One qubit and two modes with longitudinal and transverse coupling

With Pauli matrices X, Y, Z and untruncated oscillators a and b, in units of a's quantum,
H = 0.25Z + a†a + 1.5b†b + Z(a + a†) + 0.5X(b + b†).
Bound the ground energy E from below, by sums of squares and by constraints on the ground state's moments.

Bounds are rounded outwards (lower ones down, upper ones up). Gaps and percentages come from the printed numbers, unless stated otherwise.

H is real and commutes with Z(−1)^(b†b). A Ritz state with up to 12 quanta gives E ≤ −1.29870547, which is S ≈ 1.05 below the uncoupled level at −0.250. Dropping the squares A†A with A = Z + a and 1.5A†A with A = (1/3)X + b leaves −7/6 + 0.25Z, so E ≥ −1.4167, a gap of 0.11 S.

Any other squares A†A may be dropped too, if what remains acts on the qubit alone. Letting A combine a, a†, b, b† and qubit operators of the same symmetry gives −1.3811, closing 30% of that gap. Further terms in A, the best pair first, with the runners-up in brackets:
iYb and iYb†: −1.3087, 92% closed (in their place, the pair with iYa would reach about −1.3087 and that with Xb −1.3110).
Za and Za†: −1.3014, 98% closed (in their place, the pair with Xb would reach about −1.3069 and that with Xa −1.3077).

Pruned and rounded, such a certificate is H = R + Σ Qᵢⱼvᵢ†vⱼ, with Q positive semidefinite and given by its lower triangle:
v = (Z, a, a†, Za, Za†, iYb, iYb†),
Q = [1.021; 0.735, 0.617; 0.265, 0.125, 0.131; −0.254, −0.125, −0.126, 0.127; 0.254, 0.126, 0.125, −0.125, 0.125; 0.328, 0.049, 0.125, −0.05, 0.05, 1.467; 0.172, 0.125, 0.049, −0.05, 0.05, 0, 0.033].
Expanding reproduces H's terms with oscillators, for example:
Za: 0.735 + 0.265 = 1
Xb: 0.328 + 0.172 = 0.5
a†a: 0.617 + 0.131 + 0.127 + 0.125 = 1
b†b: 1.467 + 0.033 = 1.5
a: −0.254 + 0.254 = 0
a²: 0.125 − 0.125 = 0
Za²: 0.126 − 0.126 = 0
Za†a: −2·0.125 + 2·0.125 = 0
Xab: −0.05 + 0.05 = 0
Xb†a: −0.05 + 0.05 = 0
What remains is R = −1.31, so E ≥ −1.31. This short version closes 90% of the first gap.

Allowing every A that is linear in the oscillators is the same as minimizing ⟨H⟩ over moments of degree 2 with all ⟨A†A⟩ ≥ 0, and gives −1.3011. An eigenstate also has ⟨[H, O]⟩ = 0, which that optimum violates. For example, with shares from unrounded bounds:
[H, Za] = −1 − Za − i(Yab + Yb†a) has the mean 0.016. Imposed alone, it closes 8.1% of what is left.
[H, iYb] = −0.5Z + 0.5Xb − 1.5iYb + 2(Xab + Xa†b) − Zb² − Zb†b has the mean 0.0079. Imposed alone, it closes under 1% of what is left.
[H, Xb] = −0.5 − 1.5Xb + 0.5iYb + 2i(Yab + Ya†b) has the mean −0.0033. Imposed alone, it closes under 1% of what is left.
A ground state has ⟨O†[H, O]⟩ ≥ 0 as well, since O cannot lower its energy. The cases that limit the fourth moments are
O = a²: ⟨2Za†²a + 2a†²a²⟩ ≤ 0.
O = ab: ⟨0.5Xa†b†a + Za†b†b + 2.5a†b†ab⟩ ≤ 0.
O = b²: ⟨Xb†²b + 3b†²b²⟩ ≤ 0.

In the table O runs over the products whose commutator fits the degree, and ⟨Oᵢ†[H, Oⱼ]⟩ is a positive matrix.
constraints | moments | lower bound | gap/S | time
degree 2: squares | 17 | −1.3011 | 0.0023 | 10 ms
and [H, O] | 17 | −1.3002 | 0.0014 | 10 ms
and O†[H, O] | 17 | −1.3002 | 0.0014 | 20 ms
degree 4: squares alone | 75 | −1.3011 | 0.0023 | 30 ms
and O†[H, O] for O = a², ab, b² | 75 | −1.298796 | 8.6e-5 | 30 ms
and [H, O] | 75 | −1.298750 | 4.2e-5 | 40 ms
and O†[H, O] | 75 | −1.29870557 | 9.5e-8 | 50 ms
Squares of degree 4 alone gain nothing, as their quartic terms cannot cancel. The solver's residuals are bounded with the ground state's ‖aᵏψ‖ ≤ 1 and ‖bᵏψ‖ ≤ (1/3)ᵏ, which follow from taking those powers for O. Maximizing ⟨H⟩ under the last row's constraints gives E ≤ −1.2962 with no trial state.

With ⟨H⟩ held below the Ritz bound, the sixth row encloses these moments of the equal mixture of ground states:
moment | first row's optimum (uncertified) | proved
⟨Z⟩ | −0.963 | [−0.9779, −0.9774]
⟨Za⟩ | −0.965 | [−0.9654, −0.9651]
⟨Xb⟩ | −0.106 | [−0.1007, −0.1005]
⟨a²⟩ | 0.965 | [0.9651, 0.9654]
⟨a†a⟩ | 0.954 | [0.9582, 0.9586]
⟨b†b⟩ | 0.014 | [0.0122, 0.0123]